Al–H stretches of ammonia alane with 2 quanta

In ammonia alane (SMILES [NH3+][AlH3-]), take 3 Al–H bonds that share their Al atom, namely those of the AlH₃ group, and no other motion. With Δrᵢ a bond's extension and Morse parameters a = 1.33 Å⁻¹, let xᵢ = aᵢΔrᵢ ∈ ℝ, pᵢ = −i∂/∂xᵢ and yᵢ = 1 − exp(−xᵢ). Masses, angles and B3LYP/def2-SVP force constants, rounded, give in cm⁻¹

H = 30.7(p₁² + p₂² + p₃²) − 1.02(p₁p₂ + p₁p₃ + p₂p₃) + 28300(y₁² + y₂² + y₃²) + 1290(y₁y₂ + y₁y₃ + y₂y₃).

With eigenvalues E₀ ≤ E₁ ≤ … counted by multiplicity, enclose the cluster E₄ to E₉, in which the bonds share 2 quanta. All claims are about this model, not about experiment.

Bounds, including derived ones and the highest Ritz value, are rounded outwards (lower ones down, upper ones up), and the fraction paid for each cross term is rounded up. Percentages come from the printed numbers.

Uncoupled, the Morse levels are 1864.200(v + ½) − 30.7(v + ½)². In products of those states the cluster's diagonal energies are 6321.3 for |200⟩, |020⟩, |002⟩; 6384.1 for |110⟩, |101⟩, |011⟩. Moving one quantum gives elements such as ⟨200|H|110⟩ = 7.5 and ⟨110|H|101⟩ = 5.5; for harmonic bonds 1 and 2 with a single quantum it would be −0.51·30.36 + 645/30.36 = 5.8, where 30.36 is √(28300/30.7). The eigenvalues of this block are the usual local-mode estimate, and are not bounds.

To count levels, pay for each cross term out of its two squares (2|ab| ≤ a² + b²). That leaves 0.966 of the pᵢ² terms and 0.954 of the yᵢ² terms, so H is at least a sum of Morse oscillators with levels 1789.597(v + ½) − 29.6562(v + ½)². It gives E₄ ≥ 6063.4, which is 253 too low. But it has just 10 states with at most 2 quanta, and the lowest of the others, |003⟩, proves E₁₀ ≥ 7675.

That is 1276 above the highest Ritz value in those 10 products, 6399.29, so Temple's inequality, with that Ritz vector's variance, gives E₉ ≥ 6386.26. For the other levels it would divide by spacings inside the cluster. Lehmann's method needs only the outer gap: if (H − λ)(H − 7675) is negative on a j-dimensional space, then E_(10−j) > λ. The table gives the distance between Lehmann's and Ritz's bounds before rounding (but with their floating-point margins), for three levels and for the widest in the cluster, which is also given relative to the cluster's spread of 78.0.

quanta in the basis | functions | E₀ | E₄ | E₉ | widest | widest/spread | time
≤ 2 | 10 | 0.057 | 6.1 | 13 | 13 | 17% | 40 ms
≤ 4 | 35 | 0.00035 | 0.56 | 1.3 | 1.3 | 1.7% | 60 ms
≤ 6 | 84 | 4.2×10⁻⁶ | 0.0074 | 0.0096 | 0.0096 | 0.012% | 100 ms
≤ 8 | 165 | 1.9×10⁻⁷ | 0.00016 | 0.00018 | 0.00018 | 0.00023% | 400 ms

The best enclosures are 2773.21878 ≤ E₀ ≤ 2773.21879 and the following. The last column is the Ritz state's weight on products with all quanta in one bond, uncertified.

level | enclosure | block's eigenvalue | which is | weight
E₄ | [6316.36287, 6316.36304] | 6318.70 | too high | 0.97
E₅, E₆ | [6317.62271, 6317.62287] | 6320.17 | too high | 0.98
E₇, E₈ | [6377.17106, 6377.17120] | 6379.62 | too high | 0.01
E₉ | [6394.39119, 6394.39138] | 6398.05 | too high | 0.03

The same calculation encloses the lower clusters. The lowest 3 levels of a cluster span [15.393, 15.394] with 1 quantum and [1.2596, 1.2600] with 2. So for these Al–H bonds the span provably shrinks from 1 to 2 quanta.

Gaps and ratios use the printed bounds unless stated. Intermediate decimals and uncertified values are each rounded from full precision.